A Peierls distortion of the attractive Hubbard model on the diamond chain at n = 1

Spin-½ electrons move on an infinite one-dimensional lattice with sites A, B and C in each cell. Each cell's bonds, with the far end's cell offset in brackets, are A–B, A–C, B–A(1), C–A(1). Coordination numbers are 4 for A, and 2 for B and C.

  H = −Σ_bonds t T_ij + Σ_sites (U/2) q_i²,

with T_ij = Σ_σ (c†_iσ c_jσ + h.c.) and q_i = n_i − 1. Here t = 1 and U = −3. There is n = 1 electron per site, and e is the ground-state energy per site. A static distortion multiplies t by 1 + u on A–B and B–A(1), and by 1 − u on A–C and C–A(1), at an elastic cost Ku² per site, with |u| ≤ 1. For which K does the minimum of Φ = e(u) + Ku² provably lie at u ≠ 0, and where?

Bounds on e, Φ and |u| are rounded outwards (lower ones down, upper ones up), and the limits on K down. Gaps come from the printed numbers.

Lower bounds come from Anderson's argument. In a symmetry-averaged state equivalent terms have equal means, so one cell of H has the same mean as any cluster operator h with the same total coefficient for each type of term. That mean is at least the lowest level of h over all particle numbers. The equivalent sites are B ~ C. At u ≠ 0 only the symmetries that keep the distortion count, so some types split. The coefficients are optimized on the sites A0 B0 C0 A1, and then on A0 B0 A1 B1 C1 A2 B2 A3, there with T_ij and S_i·S_j allowed on further pairs (S_i the spin at i), in 6 s a point. Sites are named by position, so B1 is site B of cell 1. Upper bounds are from matrix-product states of bond dimension up to 56. The gap between the two is given relative to the energy 0.718 that the undistorted trial state gains over uncorrelated sites, filled at random so as to minimize just the on-site terms. At u = 0 these have energy −1.500.

At u = 0, with sites numbered from 1 as listed, the coefficients on four sites round to
  h = −4(T_12 + T_13 + T_24 + T_34)/4 − 1.5(q_1² + q_4²)/2 − 3(q_2² + q_3²)/2.
With 0, 1, 2, … electrons the lowest levels are about −4.50, −5.41, −7.07, −6.71, −7.218, −6.71, −7.07, −5.41, −4.50. The proved minimum gives e ≥ −7.2185/3 ≥ −2.407.

At u = 0.5, the coefficients on four sites round to
  h = −3(T_12 + T_24)/2 − (T_13 + T_34)/2 − 1.5(q_1² + q_4²)/2 − 1.5 q_2² − 1.5 q_3².
The levels are about −4.50, −5.64, −7.723, −7.34, −7.761, −7.34, −7.723, −5.64, −4.50. The proved minimum gives e ≥ −7.7614/3 ≥ −2.588.

The table's other lower bounds, including all those on 8 sites, come from separate certificates that are not shown. Unless stated otherwise, what follows uses the better lower bound in each row.
u | lower bound, 4 sites | lower bound, 8 sites | upper bound | gap
0 | −2.407 | −2.310 | −2.218 | 13%
0.1 | −2.415 | −2.321 | – | –
0.2 | −2.439 | −2.328 | −2.248 | 11%
0.3 | −2.477 | −2.351 | −2.283 | 9.5%
0.4 | −2.527 | −2.389 | −2.329 | 8.4%
0.5 | −2.588 | −2.439 | −2.385 | 7.5%
0.6 | −2.656 | −2.498 | −2.449 | 6.8%
0.8 | −2.813 | −2.636 | −2.591 | 6.3%
1 | −2.989 | −2.795 | – | –

The lattice distorts if some trial state has Φ below the lower bound at u = 0:
  u = 0.2: −2.248 is too high
  u = 0.3: −2.283 is too high
  u = 0.4: (−2.310 + 2.329)/0.4² proves it for K < 0.118
  u = 0.5: (−2.310 + 2.385)/0.5² proves it for K < 0.300
  u = 0.6: (−2.310 + 2.449)/0.6² proves it for K < 0.386
  u = 0.8: (−2.310 + 2.591)/0.8² proves it for K < 0.439
So u ≠ 0 for every K < 0.439. The bound from four sites would reach K < 0.287. If the trial energy at u = 0 were exact, the limit would be 0.750.

A symmetry reverses u, and e is concave in u since H is linear in it. So between grid points e lies above the chords of the lower bounds. At K = 0.35 the best trial state has Φ ≤ −2.591 + 0.35 × 0.8² ≤ −2.367.
range of u | slope of the chord | Φ is at least | verdict
0 to 0.1 | −0.11 | −2.318 | excluded
0.1 to 0.2 | −0.07 | −2.318 | excluded
0.2 to 0.3 | −0.23 | −2.320 | excluded
0.3 to 0.4 | −0.38 | −2.333 | excluded
0.4 to 0.5 | −0.5 | −2.352 | excluded
0.5 to 0.6 | −0.59 | −2.372 | possible
0.6 to 0.8 | −0.69 | −2.412 | possible
0.8 to 1 | −0.795 | −2.445 | possible
Solving for the crossings, and rounding outwards, leaves 0.57 ≤ |u| ≤ 1.

At K = 0.24, u = 0.8 gives Φ ≤ −2.437, which leaves 0.66 ≤ |u| ≤ 1. At K = 0.7, u = 0.2 gives Φ ≤ −2.220, which leaves |u| ≤ 0.72. At K = 2, u = 0 gives Φ ≤ −2.218, which leaves |u| ≤ 0.25.